Ground state of 21 particles with the Riesz repulsion 1/r² in a 2D quartic trap

21 identical classical particles move in 2 dimensions, each with the energy U = ρ⁴/4 at distance ρ from the centre. Each of the 210 pairs adds v = 1/r², with r the straight-line distance. Enclose the lowest energy E₀ over all configurations.

Bounds, including the cost of any other n, are rounded outwards (lower ones down, upper ones up). Gaps come from the printed bounds.

The tangent in r² at r = 2.11 gives v ≥ 0.44922 − 0.050452r² (rounded outwards). As Σ_pairs r² ≤ 21 Σρ², each particle is left with U − 1.059492ρ² ≥ −1.1226, and E₀ ≥ 70.7. A regular 21-gon at ρ = 1.82 has the distances 0.543, 1.073, 1.579, 2.05, 2.476, 2.846, 3.152, 3.388, 3.549, 3.63. Unrounded, they give v = 3.40, 0.869, 0.401, 0.238, 0.163, 0.123, 0.101, 0.0871, 0.0794, 0.0759, with U = 2.743, so E₀ ≤ 173.9.

The best of 600 numerical descents (one mirror line), with its particles grouped by ρ, and with distances and energies from the unrounded positions:
particles | ρ | azimuths φ (°) | nearest r | ΣU | Σv within
1 | 0.002 | 0 | 1.032 | 3×10⁻¹² | 0
7 | 1.03 to 1.04 | 26 78 129 180 231 282 334 | 0.888 | 2.019228 | 13.037960
13 | 1.83 to 1.92 | 0 28 55 83 110 138 166 194 222 250 277 305 332 | 0.89 to 0.9 | 40.815437 | 25.637920
Pairs between rows add 6.516774 (1 with 2), 3.675169 (1 with 3), 36.801507 (2 with 3). The total, verified and rounded up, gives E₀ ≤ 128.504.

Let K(x, x′) = Σ_m K_m(ρ, ρ′) cos m(φ − φ′). If each K_m is a positive semidefinite form in a few functions of ρ, then Σ_ij K, with i = j included, is a sum of squares. Subtracting it and sharing the one-body terms among the pairs gives E₀ ≥ 210 min [v − 2K(x, x′) + W(x) + W(x′)] with W = [U − K(x, x)]/20. With functions adapted to the trial configuration above, a semidefinite program picks K at sampled positions, and the minimum is then bounded rigorously on small cells, and far out by the growth of U. Its dual, the relaxed optimum, is a pair distribution that no configuration need have. The table gives its (uncertified) particle count and mean ρ in zones cut midway between the rows above. Gaps are relative to 21a|v′(a)| = 53.1, with a = 0.889 the median nearest distance.
functions for m = 0, 1, … | relaxed optimum | lower bound | gap | seconds
3 2 1 1 1 | 0.65 at 0.31, 11.15 at 1.18, 9.2 at 1.79 | 106.1 | 42% | 5.4
4 3 2 2 1 1 1 | 1.5 at 0.34, 2.01 at 0.81, 17.49 at 1.65 | 118.2 | 19% | 5.7
6 4 4 3 3 2 2 1 1 1 1 | 0.92 at 0.22, 6.34 at 0.99, 13.74 at 1.84 | 126.85 | 3.1% | 7.3
8 6 5 5 5 4 4 3 3 2 2 2 1 1 1 1 | 1 at ≈0, 6.96 at 1.04, 13.04 at 1.88 | 128.373 | 0.25% | 12
10 8 8 7 7 6 6 5 5 5 4 4 3 3 3 2 2 2 1 1 1 1 | 1 at ≈0, 6.95 at 1.04, 13.05 at 1.88 | 128.409 | 0.18% | 37

A harmonic costs nothing on a thin ring where its own sum vanishes. On the trial's largest row, the unrounded angles give Σ_ij cos m(φ − φ′) = 0.003, 7×10⁻⁶, 3×10⁻⁸, 2×10⁻⁶, 0.0004, 0.04, 0.05, 0.0004, 1×10⁻⁶, 1×10⁻⁶, 0.0008, 0.41, 167.68, 0.59 for m = 1 to 14. Most of the best kernel's gap of 0.095 is lost in passing from sampled positions to whole cells.

The number n of particles with ρ < 0.5 is 1 in the trial and 1 in the best kernel's relaxed optimum. Once n is fixed, pairs with two, one or no particles there can have separate minima. For n = 1 a new kernel gives 20 × 0.611918 + 190 × 0.611449 ≥ 128.413. One more kernel is made for n = 0 and one for n = 2 to 21 together (87 s in all), and each n takes the best bound from any kernel, the earlier ones included:
n | E, at least
0 | 129.008
1 | 128.413
2 | 128.892
3 | 129.464
4 to 21 | 130.043
Every ground state thus has n = 1, and any other n costs at least 0.38 more. In all, 128.413 ≤ E₀ ≤ 128.504, a gap of 0.17% against the tangent's 109%.